The electron repulsion of HBeCN from energy bounds alone

HBeCN is linear, in the order H–Be–C–N along z. It has Be–H = 1.32 Å, Be–C = 1.66 Å and C–N = 1.16 Å. Ĥ is the Coulomb Hamiltonian of 10 electrons (8 more are frozen) in 9 orbitals: 5σ² 6σ² 7σ² 1π⁴ of Hartree–Fock (RHF) in cc-pVDZ, and the span of their 4 most occupied MP2 natural virtuals. Its rounded integrals define a finite-basis problem, not the continuum one. Energies are in mEh, with totals counted from E(RHF) = −107.543 Eh. The Fock levels are 5σ −688 (56% on C), 6σ −554 (76% on N), 7σ −496 (51% on H), 1π −475 (52% on N), 2π 290, 8σ 526 (66% on Be) and 9σ 1081. Percentages are uncertified weights of orbitals on atoms and, below, of vectors in excitations i → a of the RHF determinant (only the largest are listed).

ψ is the lowest of 1436 ¹A₁ states (in C₂v), and A is the electron repulsion, Σ1/r_ij over pairs of the 10 active electrons (in Eh). Operators are projected on these states. Enclose ⟨A⟩ in ψ from the concavity of the lowest energy of Ĥ + λA, using a sharp floor under the second level and these trial states, found anew at each λ in fixed orbitals: configuration interaction truncated by excitation rank. Bounds are rounded outwards. Widths are taken from the printed bounds; other table entries, intermediate steps and diagnostics use unrounded values.

As exceptions, the worked example's bounds on ⟨A⟩, its δ, each λ* and ratios quoted in the text come from the printed numbers. The Ritz bound U is rounded up, and Temple's L down.

The RHF value is 15.5. A's spectrum lies between A₋ = 13.6 and A₊ = 24.2. With ψ as a trial state, the lowest ¹A₁ level of Ĥ + λ(A − 15.49) obeys E₀(λ) ≤ E₀(0) + λ(⟨A⟩ − 15.49). So ⟨A⟩ is enclosed by a Ritz bound U ≥ E₀(0) and Temple's L = E − σ²/(β − E) ≤ E₀(±λ), where E and σ are a trial state's mean energy and spread. β is the second level (at λ = 0, 97% 1π → 2π) rounded down, and is proved by an untimed Cholesky factorization after lifting the lowest state. λ is in mEh per Eh.

CISDT (298 functions) has U = −112.3. At λ = 200, L = −175.23 − 193.89²/(237 + 175.23) ≈ −266.5, so ⟨A⟩ ≥ 15.49 + (−266.5 + 112.3)/200 ≈ 14.71. At λ = −200, L = −108.97 − 104.60²/(249 + 108.97) ≈ −139.6, so ⟨A⟩ ≤ 15.49 + (−112.3 + 139.6)/200 ≈ 15.63.
λ | E | σ | β | L | ⟨A⟩
−1000 | −2999.6 | 512 | −3198 | none | –
−500 | −308.4 | 137 | −306 | −8329.6 | ≤ 31.93
−200 | −109.0 | 105 | 249 | −139.6 | ≤ 15.63
−100 | −103.3 | 128 | 269 | −147.2 | ≤ 15.84
−50 | −105.9 | 139 | 273 | −157.3 | ≤ 16.39
0 | −112.3 | 151 | 274 | −171.3 | –
50 | −122.5 | 162 | 270 | −189.3 | ≥ 13.95
100 | −136.4 | 173 | 263 | −211.0 | ≥ 14.50
200 | −175.2 | 194 | 237 | −266.5 | ≥ 14.71
500 | −373.3 | 268 | 75 | −534.0 | ≥ 14.64
1000 | −905.9 | 457 | −419 | −1335.2 | ≥ 14.26

Summed over excited states, the uncertified curvature −E₀″(0) is χ = 2×0.173²/630 (73% 1π → 2π) + 2×0.457²/732 (69% 6σ → 8σ) + 2×0.495²/908 (71% 5σ → 8σ) + 2×0.308²/1302 (55% 6σ → 9σ) + … ≈ 0.00150. If the uncertainty δ = U − L(0) = 59.0 and χ stayed constant, ±λ would give a width of 2δ/λ + χλ, which is least, 0.84, at λ* = √(118.0/0.00150) ≈ 280. Of the actual 0.92, rounding aside, about 59% comes from the errors of L, 33% from curvature and the rest from the error of U. Upper bounds E cannot replace L: doing so at λ = ±10 would claim [15.317, 15.332], and miss the true 15.305.

For each trial space, trying round λ in a range set by λ*, the excitation gap and A's spread, and with the width in units of 0.189, the distance from RHF's 15.494 to the uncertified true 15.305:
trial | dimension | ms each | δ | λ* | best λ tried | lower | upper | width
RHF | 1 | <0.1 | 790 | 1000 | ±200 | A₋ | 19 | 29
CISD | 78 | 0.9 | 64 | 290 | ±200 | 14.5 | 15.8 | 6.9
CISDT | 298 | 8 | 59 | 280 | ±200 | 14.71 | 15.63 | 4.9
CISDTQ | 751 | 67 | 2.0 | 52 | ±50 | 15.21 | 15.38 | 0.90
CISDTQ5 | 1163 | 240 | 1.6 | 46 | ±50 | 15.22 | 15.37 | 0.79
CISDTQ56 | 1380 | 440 | 0.014 | 4.3 | ±5 | 15.298 | 15.312 | 0.074

From CISDT to CISDTQ56, δ shrinks 4200-fold and the width 66-fold. The RHF value, 15.4944, is first excluded by CISDTQ, and CISDTQ56 proves that correlation in this space lowers ⟨A⟩ by 0.182 to 0.197 Eh.

Varying Be–H, with new orbitals, CISDTQ56 gives:
Be–H | RHF value | β − U | δ | λ | lower | upper
1.10 Å | 15.67 | 395 | 0.014 | ±5 | 15.469 | 15.483
1.32 Å | 15.49 | 394 | 0.014 | ±5 | 15.298 | 15.312
1.50 Å | 15.36 | 393 | 0.013 | ±5 | 15.172 | 15.186
1.80 Å | 15.17 | 392 | 0.027 | ±5 | 14.977 | 14.995
2.10 Å | 15 | 391 | 0.054 | ±10 | 14.796 | 14.819

So ⟨A⟩ falls at each step from 1.10 Å to 2.10 Å.